Casimir bounds for spins 2 on a triply bridged pair of tetrahedra

All 8 sites have spin s = 2. H = Σ J Sᵢ·Sⱼ over 15 bonds:
J = 3 on 1–2, 1–3, 1–4, 2–3, 2–4, 3–4, 5–6, 5–7, 5–8, 6–7, 6–8, 7–8
J = 2 on 2–7, 3–6, 4–5
Bound E₀, the lowest of its 390,625 energies, by splitting H into solvable pieces.

Bounds are rounded outwards (lower ones down, upper ones up). Gaps, the slack and its shares come from the printed numbers.

If H is a sum of pieces, E₀ is at least the sum of their lowest eigenvalues. S(A) sums the spins on the sites A, so S(A)² = Σ s(s+1) + 2Σ Sᵢ·Sⱼ. Two such spins of sizes a and b, coupled to c (written a ⊗ b → c), have S(A)·S(B) = [c(c+1) − a(a+1) − b(b+1)]/2. Images are under the 12 symmetries generated by (3 4)(5 6), (2 3)(6 7) and (1 8)(2 5)(3 6)(4 7).

Minimizing each bond, E₀ ≥ −12×3×2×(2 + 1) − 3×2×2×(2 + 1) = −252. That would need S₂·S(1,3,4,7) = −4×6 = −24, below its minimum −18.

A star is a site with some of its neighbours. A linear program shares the couplings among stars:
  S₂·S(1,3,4,7) ≥ −2×(8 + 1) = −18 [6 images]
  1.5 S₁·S(2,3,4) ≥ −1.5×2×(6 + 1) = −21; likewise S₈·S(5,6,7)
  0.5 S₂·S(1,3,4) ≥ −0.5×2×(6 + 1) = −7; likewise S₃·S(1,2,4), S₄·S(1,2,3), S₅·S(6,7,8), S₆·S(5,7,8) and S₇·S(5,6,8)
Pairs in several pieces get their full J: 1.5 + 1 + 0.5 = 3 on 1–2; 2×1 + 2×0.5 = 3 on 2–3; 2×1 = 2 on 2–7 (and pairs equivalent by symmetry). So E₀ ≥ −6×18 − 2×21 − 6×7 = −192. No weights do better: ⟨Sᵢ·Sⱼ⟩ = −14/3 on 1–2, 1–3, 1–4, 2–3, 2–4, 3–4, 5–6, 5–7, 5–8, 6–7, 6–8, 7–8; −4 on 2–7, 3–6, 4–5 obeys all such inequalities at this energy. But it makes S(1,2,3,4)² = 24 + 2×(−6×14/3) = −32, below its minimum 0.

Adding triangles and tetrahedra:
  1.5 S(1,2,3,4)² ≥ 0; likewise S(5,6,7,8)²
  2 S₂·S₇ ≥ −2×2×(2 + 1) = −12; likewise S₃·S₆ and S₄·S₅
Subtract the squares' s(s+1) terms, 12×6 = 72. So E₀ ≥ −3×12 − 72 = −108. Bicliques such as S(1,2)·S(3,4) gain nothing.

S(A)², S(B)² and S(A)·S(B) commute, so mixed pieces are solvable too, bonded or not:
  S₂·S(1,3,4,7) + 0.25 S(1,3,4,7)² is least at 2 ⊗ 4 → 2: (−10) + 0.25×20 = −5 [6 images]
  −0.5 S₂·S(5,6,8) + 0.25 S(5,6,8)² is least at 2 ⊗ 2 → 4: −0.5×4 + 0.25×6 = −0.5 [6 images]
Pairs in several pieces get their full J: 1 + 4×0.5 = 3 on 1–2; 0.5 − 0.5 = 0 on 1–5; 2×1 + 2×0.5 = 3 on 2–3; 2×0.5 − 2×0.5 = 0 on 2–5; 2×1 = 2 on 2–7 (and pairs equivalent by symmetry). Subtract the squares' s(s+1) terms, 10.5×6 = 63. So E₀ ≥ −6×5 − 6×0.5 − 63 = −96.

Any state's mean energy bounds E₀ from above. A collinear state with 2, 3, 5, 8 down frustrates 1–4, 2–3, 5–8, 6–7 and gives −8×12 − 3×8 + 4×12 = −72. In a coupled state Sᵢ acts as gᵢS(A) (projection theorem), with g = 1 at first. Joining A to B adds the energy K times the product S(A)·S(B), where K = Σ J gᵢgⱼ over the bonds between them:
  Align S(1,7) to 4: g = 1/2.
  Align S(2,8) to 4: g = 1/2.
  Align S(3,5) to 4: g = 1/2.
  Align S(4,6) to 4: g = 1/2.
  S(1,7) with S(2,8), 4 ⊗ 4 → 0: product (0 − 20 − 20)/2 = −20, K = 2×3×(1/2)×(1/2) + 2×(1/2)×(1/2) = 2, energy −40.
  S(3,5) with S(4,6), 4 ⊗ 4 → 0: product (0 − 20 − 20)/2 = −20, K = 2×3×(1/2)×(1/2) + 2×2×(1/2)×(1/2) = 2.5, energy −50.
So E₀ ≤ −40 − 50 = −90, with S = 0.

method | certified E₀ | relative gap to −93.890
15 bonds | ≥ −252.000 | 168%
+ 74 stars | ≥ −192.000 | 104%
+ 10 triangles and tetrahedra | ≥ −108.000 | 15%
+ 9 bicliques | ≥ −108.000 | 15%
12 pieces as above | ≥ −96.000 | 2.2%
SDP, ⟨O†O⟩ ≥ 0 for O linear in the spins (6 moments, <0.1 s) | ≥ −108.001 | 15%
SDP, O quadratic (59 moments, <0.1 s) | ≥ −95.432 | 1.6%
collinear | ≤ −72.000 | 23%
coupled | ≤ −90.000 | 4.1%
matrix-product state (80 multiplets kept, S = 0, 0.8 s) | ≤ −93.890 | 0

Uncertified ⟨Sᵢ·Sⱼ⟩, averaged over images, in the matrix-product state (coupled state in brackets): −1.95 (−1.67) on 1–2, −1.67 (−1.67) on 2–3, −4.79 (−5.00) on 2–7. The last split's slack, −93.89 + 96 = 2.11, divides among its pieces by how far their means in that state (from unrounded correlations) exceed their minima:
piece | mean | minimum | share with images
S₂·S(1,3,4,7) + 0.25 S(1,3,4,7)² | −4.824 | −5 | 50%
−0.5 S₂·S(5,6,8) + 0.25 S(5,6,8)² | −0.324 | −0.5 | 50%